23 spin-polarized electrons in a two-dimensional parabolic dot

N = 23 spin-polarized electrons have H = Σ½(pᵢ² + rᵢ²) + ΣV(rᵢⱼ) on ℝ², in oscillator units, with V = 4/r for each of 253 pair distances r. The ratio of the oscillator length to the effective Bohr radius is thus 4. E is the ground-state energy.

Bounds are rounded outwards (lower ones down, upper ones up), and the constants in the Onsager bound in the safe direction. Gaps come from the printed numbers.

Filling shells gives 1 × 1 + 2 × 2 + 3 × 3 + 4 × 4 + 5 × 5 + 6 × 6 + 2 × 7 = 105 for V = 0, of which 104 is internal. Keeping fractions x of the internal kinetic energy and y of the trap leaves 104√(xy).

Tangent: convexity in r² gives 1/r ≥ 3/(2 × 4.8) − r²/(2 × 4.8³). Over 253 pairs that uses 23 × 4/4.8³ = 0.83189 of the trap, so E ≥ 1 + 104√0.16811 + 1518/4.8, at least 359.89.

Pairs: give them 0.2 of the kinetic energy and 0.87 of the trap, as 0.4p²/23 + 0.87r²/46 + 4/r each. Its levels are certified to be at least 1.3009 in odd states. So E ≥ 1 + 104√(0.8 × 0.13) + 253 × 1.3009 ≥ 363.66. Giving them everything, as Hall and Post do, yields 357.35.

Onsager: centre a countercharge 23 on the centre of mass, ρ = 0, with surface density ∝ √(6.35² − ρ²). In the plane its potential is at least 17.25π(1 − ρ²/80.645)/6.35, and its self-energy is 158.7π/6.35. Spreading each electron on a sphere of radius 6.35/√69 costs at most √69/6.35. As field energy is positive, ΣV + 0.84660 × ½Σρᵢ² ≥ 4 × (117.772 − 30.087) up to rounding, so E ≥ 1 + 104√0.15340 + 350.740, at least 392.47.

From above, average the C(7, 2) determinants of least quanta at internal frequency Ω. By relative quanta q, with 1/r in units of √(πΩ/2):
q | pairs | ⟨1/r⟩ | product
1 | 18691/256 | 1/2 | 36.506
3 | 19649/256 | 3/8 | 28.783
5 | 7303/128 | 5/16 | 17.830
7 | 4129/128 | 35/128 | 8.820
9 | 3135/256 | 63/256 | 3.014
11 | 429/256 | 231/1024 | 0.378
The sum is 95.331, so the energy is 1 + 52(Ω + 1/Ω) + 477.919√Ω, and Ω = 0.33 gives E ≤ 450.28.

Relative to the shift 450.28 − 105, the gaps are 26% for the tangent, 25% for pairs and 17% for Onsager, so 392.47 ≤ E ≤ 450.28.

For other N:
N | free | tangent point | tangent bound | radius | Onsager | Ω | upper
11 | 35 | 3.85 | 102.98 | 5.1 | 101.49 | 0.39 | 124.24
22 | 98 | 4.75 | 333.81 | 6.25 | 362.18 | 0.34 | 416.73
24 | 112 | 4.85 | 386.63 | 6.4 | 423.76 | 0.33 | 484.71
46 | 295 | 5.95 | 1149.26 | 7.85 | 1344.64 | 0.29 | 1479.24